Moment hierarchy for the spin-1/2 XYZ model in a field on a bond-depleted checkerboard lattice, J = (1, 1, 1, 1), η = 0.5, Δ = −0.3, h = 1

Spins 1/2 with Pauli matrices X, Y, Z sit on an infinite checkerboard lattice with 1/3 of its bonds removed. Its 2D cell has eight sites (A1 to A4, B1 to B4), and B4(0,1) is B4 shifted by (0,1) cells. Each cell's 16 bonds form four symmetry classes:
class 1, J₁ = 1: A1–A2, A1–A3, A2–A4, A3–A4 (making squares)
class 2, J₂ = 1: A1–B1, A2–B3, A3–B4, A4–B2 (making dimers)
class 3, J₃ = 1: A1–B4, A2–B1, A3–B2, A4–B3 (making dimers)
class 4, J₄ = 1: A1–B4(0,1), A2–B1(1,0), A3–B2(−1,0), A4–B3(0,−1) (making dimers)
H = Σ J (XᵢXⱼ + η YᵢYⱼ + Δ ZᵢZⱼ) − h Σ Zᵢ counts each bond once, with η = 0.5, Δ = −0.3 and h = 1. Bound the ground-state energy per site, e.

Bounds and proved ranges are rounded outwards (lower ends down, upper ends up), and the levels in the term-by-term sum down. Gaps and percentages come from the printed numbers.

Let x₁, x₂, x₃, x₄ be the means of ⟨XX⟩ over each class, y₁, y₂, y₃, y₄ those of ⟨YY⟩ over each class, z₁, z₂, z₃, z₄ those of ⟨ZZ⟩ over each class and m(A), m(B) those of ⟨Z⟩ over each letter's sites. Then e = 0.5 x₁ + 0.5 x₂ + 0.5 x₃ + 0.5 x₄ + 0.25 y₁ + 0.25 y₂ + 0.25 y₃ + 0.25 y₄ − 0.15 z₁ − 0.15 z₂ − 0.15 z₃ − 0.15 z₄ − 0.5 m(A) − 0.5 m(B). Let each bond take the field 0.2 |J| from an A site and (1/3)|J| from a B site. One bond splits into blocks with ZZ = −1 and 1, with levels −1.2, 1.8, −0.3 ± √0.41 in class 1; 0.3 ± √(1.5² + (2/15)²), −0.3 ± √(0.5² + (8/15)²) in classes 2, 3 and 4. Term by term, e ≥ −(1/2) × 1.2 − (3/2) × 1.206 = −2.4090.

Any state bounds e from above. These repeat a unit along the given cell vectors, perhaps with commuting or disjoint gates on top, so that interval arithmetic can evaluate them on the infinite lattice.
optimized unit | repeated by | e ≤
16 unentangled spins | (1,0) (0,2) | −1.6159
16 spins with 32 commuting gates exp(−iθSᶻSᶻ), one a bond, in local axes | (1,0) (0,2) | −1.6497
one 16-site cluster | (1,0) (0,2) | −1.6448
one 16-site cluster joined by four 4-site gates | (1,0) (0,2) | −1.6606

The matrix ⟨P†Q⟩ over any list of operators is positive semidefinite in every state. A ground state averaged over symmetries keeps its energy, so entries can be equated under translations and 4 point operations, and many vanish or coincide by spin symmetries and time reversal. Optimizing over the remaining entries, or moments, is a semidefinite program, whose dual certificate is verified in interval arithmetic. Lists are centred on A1 and B1, with 1 included, and reach is the sum of an operator's sites' distances from the centre, in bonds. For example, with A1, A2, B1, B4 as sites 0 to 3, the matrix's real part includes
P \ Q | X₀ | X₁ | X₂ | iZ₀Y₂ | iZ₀Y₃
X₀ | 1 | x₁ | x₂ | y₂ | y₃
X₁ | x₁ | 1 | x₃ | 0 | 0
X₂ | x₂ | x₃ | 1 | −z₂ | 0
iZ₀Y₂ | y₂ | 0 | −z₂ | 1 | ⟨Y₂Y₃⟩
iZ₀Y₃ | y₃ | 0 | 0 | ⟨Y₂Y₃⟩ | 1

rung | operators added (how many at each centre) | moments | e ≥ | relative gap to −1.6606 | seconds
1 | X, Y, Z to reach 1 (18+12); H's own bond strings to reach 1 (15+9) | 101 | −1.7157 | 3.3% | <0.1
2 | X, Y, Z to reach 2 (45+42); H's own bond strings to reach 2 (21+12) | 497 | −1.6836 | 1.4% | 0.2
3 | other Pauli strings on bonds to reach 2 (42+24) | 849 | −1.6788 | 1.1% | 0.4
4 | X, Y, Z to reach 5 (282+267) | 4472 | −1.6731 | 0.75% | 29
Three-spin products live on connected triples.

Starting from rung 3's −1.6788, each group of operators is either dropped or extended by one shell, and the extensions' gains were used to choose rung 4:
operators | e ≥ if dropped | next reach (how many) | moments | e ≥ if extended
X, Y, Z | −1.6919 | 3 (102+87) | 1734 | −1.6750
H's own bond strings | −1.6889 | 3 (51+42) | 1800 | −1.6786
other Pauli strings on bonds | −1.6836 | 3 (102+84) | 2121 | −1.6776
three-spin products | absent | 2 (270+81) | 3081 | −1.6770
Dropping X, Y, Z costs most, 0.0131 or 72% of that rung's gap. Of the extensions that were run, that of X, Y, Z gains most, 0.0038 or 21% of that rung's gap.

Rung 4 raises the −2.4090 found by hand to −1.6731, with a separate certificate that isn't printed. So −1.6731 ≤ e ≤ −1.6606, which is 0.0447 to 0.0572 below the unentangled state's −1.6159. Diagonalizing 16 sites with periods (1,1) (1,−1) gives an uncertified −1.6664. Minimizing and maximizing a mean under rung 3 and e ≤ −1.6606 bounds it too.
symmetry-averaged mean | rung 4, uncertified | best trial state | proved range
x₁ | −0.148 | −0.129 | −0.358 to 0.058
x₂ | −0.133 | −0.108 | −0.325 to 0.058
x₃ | −0.131 | −0.084 | not run
x₄ | −0.257 | −0.170 | not run
y₁ | 0.097 | 0.106 | not run
y₂ | 0.100 | 0.102 | not run
y₃ | 0.100 | 0.089 | not run
y₄ | 0.170 | 0.147 | not run
z₁ | 0.866 | 0.926 | not run
z₂ | 0.879 | 0.938 | not run
z₃ | 0.879 | 0.935 | not run
z₄ | 0.902 | 0.953 | not run
m(A) | 0.919 | 0.955 | not run
m(B) | 0.934 | 0.971 | 0.827 to 0.988
XX on A1–B2(−1,0) (2 steps) | 0.102 | not run | −0.133 to 0.310
XX on A1–A4 (2 steps) | 0.082 | not run | −0.281 to 0.405
XX on A1–A4(−1,0) (3 steps) | −0.055 | not run | −0.445 to 0.332
XX on A1–B3(−1,0) (3 steps) | −0.027 | not run | not run
XX on A1–B3(−1,−1) (4 steps) | 0.037 | not run | not run

At other values of h, rung 3 and a state with commuting gates, its repeating unit and angles chosen afresh for each row, give these bounds, beside some of the rung's uncertified means:
h | e ≥ | e ≤ | relative gap | m(A) | m(B) | XX on A1–B2(−1,0)
0.25 | −1.1532 | −1.0803 | 6.7% | 0.13 | 0.14 | 0.28
0.5 | −1.2488 | −1.2249 | 2.0% | 0.76 | 0.76 | 0.24
0.75 | −1.4538 | −1.4159 | 2.7% | 0.86 | 0.87 | 0.15
1.25 | −1.9138 | −1.8951 | 0.99% | 0.95 | 0.96 | 0.07
1.5 | −2.1541 | −2.1413 | 0.60% | 0.96 | 0.97 | 0.05
2 | −2.6424 | −2.6354 | 0.27% | 0.98 | 0.98 | 0.03